Ground state of a quantum tree with six Dirichlet ends

The wires are AD, BE, DG, EF, EH, HJ, IK, IL, LM, AO, DO, EO, GO, HO of length 1; AB, BC, GI, LO of length 2. On each, the Hamiltonian is −d²/dx². At an end marked O, ψ = 0. At the vertices A to M, ψ is continuous and its outgoing slopes add up to zero. Bound the lowest level λ₁.

Bounds are rounded outwards (lower ones down, upper ones up), and the tabulated energies are rounded up. Gaps come from the printed bounds.

The total length is 22, and cutting BC, EF, HJ, IK or LM would isolate a part from O, so rearrangement onto an interval with one free end gives λ₁ ≥ π²/1936 ≥ 0.00509.

The torsion function w solves −w″ = 1. Its vertex values, named after the vertices, obey Σ(own − neighbour's)/ℓ = Σℓ/2, summed over a vertex's wires, of lengths ℓ:

5A − B − 2D = 4
−A + 4B − C − 2E = 5
−B + C = 2
−2A + 6D − 2G = 3
−B + 4E − F − H = 2
−2E + 2F = 1
−2D + 5G − I = 4
−2E + 6H − 2J = 3
−G + 5I − 2K − 2L = 4
−2H + 2J = 1
−2I + 2K = 1
−2I + 5L − 2M = 4
−2L + 2M = 1

So (A, B, C, D, E, F, G, H, I, J, K, L, M) = (1154, 2244, 3016, 991, 1438, 1631, 1240, 1105, 2674, 1298, 2867, 2426, 2619)/386.

wire | ℓ | w, with x from the first end | maximum | ∫w | ∫w²
AB | 2 | 577/193 + 931x/386 − x²/2 | 5.813 at B | 9.47 | 46.212
AD | 1 | 577/193 + 15x/193 − x²/2 | 2.993 at x = 15/193 | 2.86 | 8.206
BC | 2 | 1122/193 + 2x − x²/2 | 7.813 at C | 14.29 | 102.865
BE | 1 | 1122/193 − 613x/386 − x²/2 | 5.813 at B | 4.85 | 23.914
DG | 1 | 991/386 + 221x/193 − x²/2 | 3.212 at G | 2.97 | 8.876
EF | 1 | 719/193 + x − x²/2 | 4.225 at F | 4.06 | 16.495
EH | 1 | 719/193 − 70x/193 − x²/2 | 3.725 at E | 3.38 | 11.470
GI | 2 | 620/193 + 1103x/386 − x²/2 | 6.927 at I | 10.81 | 60.736
HJ | 1 | 1105/386 + x − x²/2 | 3.363 at J | 3.20 | 10.237
IK | 1 | 1337/193 + x − x²/2 | 7.427 at K | 7.26 | 52.741
IL | 1 | 1337/193 − 55x/386 − x²/2 | 6.927 at I | 6.69 | 44.786
LM | 1 | 1213/193 + x − x²/2 | 6.785 at M | 6.62 | 43.824
AO | 1 | 577/193 − 961x/386 − x²/2 | 2.990 at A | 1.58 | 3.237
DO | 1 | 991/386 − 399x/193 − x²/2 | 2.567 at D | 1.37 | 2.419
EO | 1 | 719/193 − 1245x/386 − x²/2 | 3.725 at E | 1.95 | 4.945
GO | 1 | 620/193 − 1047x/386 − x²/2 | 3.212 at G | 1.69 | 3.716
HO | 1 | 1105/386 − 456x/193 − x²/2 | 2.863 at H | 1.51 | 2.979
LO | 2 | 1213/193 − 827x/386 − x²/2 | 6.285 at L | 6.95 | 30.791

For a positive function, the least value of −w″/w is a lower bound (Barta), so λ₁ ≥ 1/max w ≥ 0.1279. As a trial state, w gives λ₁ ≤ ∫w/∫w² ≈ 91.51/478.4, at most 0.1913.

Grounding one more vertex (ψ = 0 there) gives a lowest level of at most λ₂. The new torsion function peaks at 199/28 for A, 7.280 for B, 7.360 for C, 73/10 for D, 7.359 for E, 7.399 for F, 121/16 for G, 7.404 for H, 7.685 for I, 7.417 for J, 7.733 for K, 7.729 for L and 7.762 for M. With A grounded it has B = 49/11, C = 71/11, D = 39/28, E = 35/11, F = 81/22, G = 75/28, H = 57/22, I = 185/28, J = 34/11, K = 199/28, L = 85/14, M = 46/7 and peaks at K, so Barta gives λ₂ ≥ 0.140.

With more digits, the energy of w is 91.506/478.45 ≈ 0.191255, and its variance is 22/478.45 − 0.191255² ≈ 0.00940. Temple's inequality needs λ₂ above that energy, so 0.14 is of no use with w. Each further step solves −v″ = w and replaces w by v. The table gives its energy and variance, and Temple's bound both with λ₂ ≥ 0.14 and with λ₂ ≥ 0.201, which an exact count of levels proves.

step | upper | variance | lower, with 0.14 | with 0.201 | smaller gap/upper | time so far
1 | 0.1913 | 0.00940 | no bound | no bound | – | <1 ms
2 | 0.1820 | 0.000373 | no bound | 0.1623 | 11% | 3 ms
3 | 0.18068 | 8.7×10⁻⁵ | no bound | 0.1763 | 2.4% | 6 ms
4 | 0.1800 | 5.7×10⁻⁵ | no bound | 0.1772 | 1.6% | 8 ms

With the bound on λ₂ at 1.12 times the last energy, this converges slowly. On a wire of length ℓ, a solution of energy k² is fixed by its end values, which allows an exact count. The number of levels below k² is Σ⌊kℓ/π⌋ plus the number of negative Gaussian pivots of the vertex matrix with diagonal Σ cot kℓ and off-diagonals −1/sin kℓ.

Here every kℓ is below π, so only the pivots count.

k | pivots, A to M | count
0.4211 | 5.36, 3.68, 0.405, 5.36, 5.20, 1.08, 4.17, 4.28, 4.92, 0.833, 1.02, 2.68, 0.0010 | 0
0.4212 | 5.36, 3.68, 0.404, 5.35, 5.19, 1.08, 4.17, 4.28, 4.92, 0.832, 1.02, 2.68, −2.3×10⁻⁵ | 1

The count alone gives 0.177325 ≤ λ₁ ≤ 0.177410.